Lower bounds from smaller clusters, for charges (−1, +3, −1, −1) of masses (5, 1.5, 1, 1) in a plane

Four point charges move in a continuous plane, with H = Σ pᵢ²/2mᵢ + Σᵢ<ⱼ qᵢqⱼ/rᵢⱼ and ħ = 1. Particles 1 to 4 have charges −1, +3, −1, −1 and masses 5, 1.5, 1, 1. E is the bottom of the spectrum, at zero total momentum, with identical particles symmetric in space. Labels such as 12 name groups of particles. Bound E by splitting H.

Bounds are rounded outwards (lower ones down, upper ones up). Gaps, and percentages of them, come from the printed numbers.

If H is split into pieces, E is at least the sum of their ground energies. An attraction −g/r with kinetic energy νk²/2, where the momentum k is conjugate to the separation, has the ground energy −2g²/ν. An isolated pair has ν = 1/mᵢ + 1/mⱼ:
attracting pairs | g | ν | energy alone
12 | 3 | 13/15 | −20.77
23, 24 | 3 | 5/3 | −10.8

Drop the repulsions (13, 14, 34) and divide each particle's kinetic energy equally among its attractions. Rounded down, the pairs get ν₁₂ = 0.4222; ν₂₃ = ν₂₄ = 11/9, so E ≥ −2[9/0.4222 + 2 × 9/(11/9)] ≥ −72.09. Better, particle 2 gives all to 12. Then ν₁₂ = 13/15; ν₂₃ = ν₂₄ = 1, and E ≥ −2[9/(13/15) + 2 × 9/1] ≥ −56.77.

At zero total momentum p₁ can be eliminated, and any combination Σcₙpₙ with cⱼ − cᵢ = 1 (and c₁ = 0) is conjugate to the separation of i and j. A semidefinite program picks
k₁₂ = p₂ + 0.49p₃ + 0.49p₄, ν₁₂ = 0.791
k₂₃ = −0.16p₂ + 0.84p₃, ν₂₃ = 1.417
k₂₄ = −0.16p₂ + 0.84p₄, ν₂₄ = 1.417
To three decimals, Σνk² is 0.864p₂² + 1.19p₃² + 1.19p₄² + 0.394p₂·p₃ + 0.394p₂·p₄ + 0.38p₃·p₄, and twice the kinetic energy is 0.867p₂² + 1.2p₃² + 1.2p₄² + 0.4p₂·p₃ + 0.4p₂·p₄ + 0.4p₃·p₄. Unrounded, the latter minus the former is positive semidefinite. So E ≥ −2[9/0.791 + 2 × 9/1.417] ≥ −48.17.

A triple can also keep part of a repulsion. Each takes a positive part of the kinetic form, which fixes its three ν (rounded here, with their shares of the isolated values; the rest of each is spent in triples that lack that pair). Its energy is at least inf (hφ)/φ for its Hamiltonian h and any φ > 0 (Barta). Here log φ is a polynomial of 255 terms in compactified distances, and Bernstein expansions verify the infimum. With optimized shares:
123 (and likewise 124): potential −1.5/r₁₂ − 1.74/r₂₃ + 1/r₁₃, with ν₁₂ = 0.4286 (49%), ν₂₃ = 0.9032 (54%), ν₁₃ = 0.4934 (41%). Its pair 12 alone would have −10.50, and the triple is above −12.919.
234: potential −1.26/r₂₃ − 1.26/r₂₄ + 1/r₃₄, with ν₂₃ = 0.6885 (41%), ν₂₄ = 0.6885 (41%), ν₃₄ = 0.7916 (40%). Its pair 23 alone would have −4.612, and the triple is above −5.811.
So E ≥ −2 × 12.919 − 5.811 ≥ −31.65.

From above, 200 correlated Gaussians give E ≤ −30.80, in ball arithmetic. Relative to that energy:
pieces | E ≥ | gap | seconds
pairs, equal shares | −72.09 | 134% | –
pairs, tuned shares | −56.77 | 84% | –
pairs, mixed momenta | −48.17 | 56% | 0.02
triples | −31.65 | 2.8% | 58
Thus −31.65 ≤ E ≤ −30.80, from the row for triples. Triples close 95% of the gap that pairs leave.

The rest is uncertified. The triples' own trial energies add up to −31.44, so up to about 25% of their gap comes from bounding them, and the rest from the splitting. With the repulsions dropped, the best triples would give about −47.0. In the Gaussian state the repulsion is 9.10 (13, 14) and 2.95 (34), or 69% of the pairs' gap of 17.37. Each triple's mean in that state exceeds its bound. The last column is the loss, relative to |E|, of the best splitting without that triple and its copies.
triple | mean | excess, over all copies | loss without it
123 (×2) | −12.631 | 0.576 | 37%
234 | −5.540 | 0.271 | 10%

The relaxations' optimal ⟨1/r⟩, beside the Gaussian state's:
pairs | coupling | pairs' optimum | triples' optimum | Gaussians
12 | −3 | 15.2 | 14 | 13.6
13, 14 | +1 | dropped | 4.4 | 4.55
23, 24 | −3 | 8.47 | 5.6 | 5.49
34 | +1 | dropped | 2.7 | 2.95